Exactly solvable pieces for the spin-1 Heisenberg model on the bilayer triangular lattice, J = (1, 1)

Spins 1 sit on the infinite bilayer triangular lattice. Its 2D cell has two sites (A1, A2), and A1(1,0) is A1 shifted by (1,0) cells. Each cell's seven bonds form two symmetry classes:
class 1, J₁ = 1: A1–A1(1,0), A1–A1(0,1), A1–A1(1,−1), A2–A2(1,0), A2–A2(0,1), A2–A2(1,−1) (in a layer, making separate nets)
class 2, J₂ = 1: A1–A2 (rungs, making dimers)
H = Σ J Sᵢ·Sⱼ counts each bond once, with ħ = 1. Bound the ground-state energy per site, e.

Decimal bounds are rounded outwards (lower ones down, upper ones up). Gaps and percentages come from the printed numbers.

Let cₖ be the mean of ⟨S·S⟩ over class k. The classes have 3 and 1/2 bonds per site, so e = 3c₁ + (1/2)c₂. An operator inequality on a small piece, averaged over its symmetry copies, constrains c₁ and c₂ in any state. Minimizing e under such constraints gives a lower bound. A piece's sites are numbered as listed, and a sum of spins shares its letter with its quantum number.

Single bonds allow −2 ≤ c₁, c₂ ≤ 1, so e ≥ −7, with the optimum c = (−2, −2).

Stars.
(a) On the seven-arm star {A1, A2, A1(1,0), A1(−1,0), A1(0,1), A1(0,−1), A1(1,−1), A1(−1,1)}, K = S₂+…+S₈ and T = S₁+K give S₁·K = (1/2)T(T+1) − (1/2)K(K+1) − 1, with minimum −8 at (K, T) = (7, 6) (next −7 at (6, 5), then −6 at (5, 4)). Its bonds 1–3, 1–4, 1–5, 1–6, 1–7, 1–8 (class 1) and 1–2 (class 2) give 6c₁ + c₂ ≥ −8, which the last optimum's −14 violates.
By (a), e = (1/2)(6c₁ + c₂) ≥ −4, now at c = (−7/6, −1).

Simplices.
(b) On the triangle {A1, A1(1,0), A1(0,1)}, T = S₁+S₂+S₃ gives S₁·S₂ + S₁·S₃ + S₂·S₃ = (1/2)T(T+1) − 3, with minimum −3 at T = 0 (next −2 at 1, then 0 at 2). Its three bonds of class 1 give 3c₁ ≥ −3, which the last optimum's −7/2 violates.
They gain nothing, as c = (−1, −2) has the same energy and satisfies the earlier ones and the one inequality kept for these pieces.

Complete multipartite pieces.
(c) On the square {A1, A1(1,0), A1(0,1), A1(1,−1)} (opposite corners first), K = S₁+S₂, L = S₃+S₄ and T = K+L give K·L = (1/2)T(T+1) − (1/2)L(L+1) − (1/2)K(K+1), with minimum −6 at (K, L, T) = (2, 2, 0) (next −5 at (2, 2, 1)). Its four bonds of class 1 give 4c₁ ≥ −6, which the last optimum's −4 satisfies.
They gain nothing, as c = (−1, −2) still satisfies both inequalities kept for these pieces. The other is 2c₁ + 2c₂ ≥ −6, from equal weights on the square {A1, A2(1,0), A2, A1(1,0)} (opposite corners first).

Pieces with weighted inner bonds.
(d) On the 8-site piece {A1, A2, A1(1,0), A1(0,1), A1(−1,0), A1(−1,1), A1(0,−1), A1(1,−1)}, K = S₃+S₄, L = S₅+S₆, M = S₇+S₈, N = S₂+K+L+M and T = S₁+N give 2S₁·N + S₇·S₈ + S₅·S₆ + S₃·S₄ = T(T+1) − N(N+1) + (1/2)M(M+1) + (1/2)L(L+1) + (1/2)K(K+1) − 8, with minimum −13 at (K, L, M, N, T) = (1, 1, 1, 4, 3), (1, 1, 2, 5, 4), (1, 2, 2, 6, 5) and (2, 2, 2, 7, 6) (next −12), up to swapping like groups of sites. Its bonds 1–3, 1–4, 1–5, 1–6, 1–7, 1–8, 3–4, 5–6, 7–8 (class 1) and 1–2 (class 2), counted with their weights, give 15c₁ + 2c₂ ≥ −13, which the last optimum's −19 violates.
By c₂ ≥ −2 and (d), e = (1/10)c₂ + (1/5)(15c₁ + 2c₂) ≥ −1/5 − 13/5 = −14/5, now at c = (−3/5, −2).

Trial states give upper bounds.
Point the spins in a plane, with A1 at 0°, A2 at 180°, and turn them by 120° and 240° per cell along the two axes. Then c₁ = cos 120° and c₂ = cos 180°, so e ≤ −2.
Put A2 down and A1 up, reversing with each step along the second axis. Then 4 of 6 and 1 of 1 bonds are antiparallel, so c = (−1/3, −1) and e ≤ −3/2 = −1.5.
On each antiparallel bond, with i up and j down, now apply exp(−2iθ SˣᵢSʸⱼ), and write s = sin θ, u = cos θ. These gates commute, and a partner of spin S shortens a site's mean spin by u^(2S). Summing 2S over a site's partners gives m = 10. With g = uᵐ⁻¹, a gated bond's ⟨S·S⟩ is multiplied by gᵢgⱼ + s(gᵢ + gⱼ), and any other's by u^(2S) for each partner that its ends don't share:
  c₁ = (1/3)u¹² − (2/3)u¹⁸ − (4/3)su⁹
  c₂ = −u¹⁸ − 2su⁹
At s = 0.14, c ≈ (−0.4326, −1.0930) and e ≤ −1.8443.
Or isolate the square {A1, A2(0,1), A2, A1(0,1)}, repeated by (1,0) and (1,−2). Rotation-averaged ground states make all other bonds vanish. On {A1, A2(0,1), A2, A1(0,1)}, the levels are those of (c). So e ≤ (−6)/4 = −3/2 = −1.5.

Each row keeps the pieces above it, except in the last column. Gaps run from the exact fractions above to the −2 of the coplanar state, relative to its magnitude.
pieces added | inequalities kept for these pieces (the strongest for each left side) | e ≥ | gap | e ≥ from these and single bonds
single bonds | 4 | −7.0000 | 250% | −7.0000
stars | 5 | −4.0000 | 100% | −4.0000
simplices | 1 | −4.0000 | 100% | −4.0000
complete multipartite pieces | 2 | −4.0000 | 100% | −5.2500
pieces with weighted inner bonds | 16 | −2.8000 | 40% | −2.8000
The last column also rests on:
  for simplices, e = (1/2)c₂ + (3c₁) ≥ −1 − 3 = −4
  for complete multipartite pieces, e = (5/8)(4c₁) + (1/4)(2c₁ + 2c₂) ≥ −15/4 − 3/2 = −21/4
Of the inequalities kept in all rows together, 19 aren't printed above, as no bound in the table needs them.

So −2.8000 ≤ e ≤ −2.0000. The coplanar state, with c = (−1/2, −1), leaves slack 1 in c₂ ≥ −2 and 7/2 in (d). Multiplied by 1/10 and 1/5, that is 12.5% and 87.5% of the gap of 4/5. With e ≤ −2, single bonds and the lettered inequalities force −1.000 ≤ c₁ ≤ −0.333.

Varying J₂ alone also uses:
  15c₁ ≥ −11, from weights 2 (1–2, 1–3, 1–4, 1–5, 1–6, 1–7) and 1 (2–3, 4–5, 6–7) on the three-triangle windmill {A1, A1(1,0), A1(0,1), A1(−1,0), A1(−1,1), A1(0,−1), A1(1,−1)}
The bound is then a broken line:
J₂ | optimal c | e ≥
0 to 4/5 | (−11/15, −1) | −11/5 − (1/2)J₂
4/5 to 2 | (−3/5, −2) | −9/5 − J₂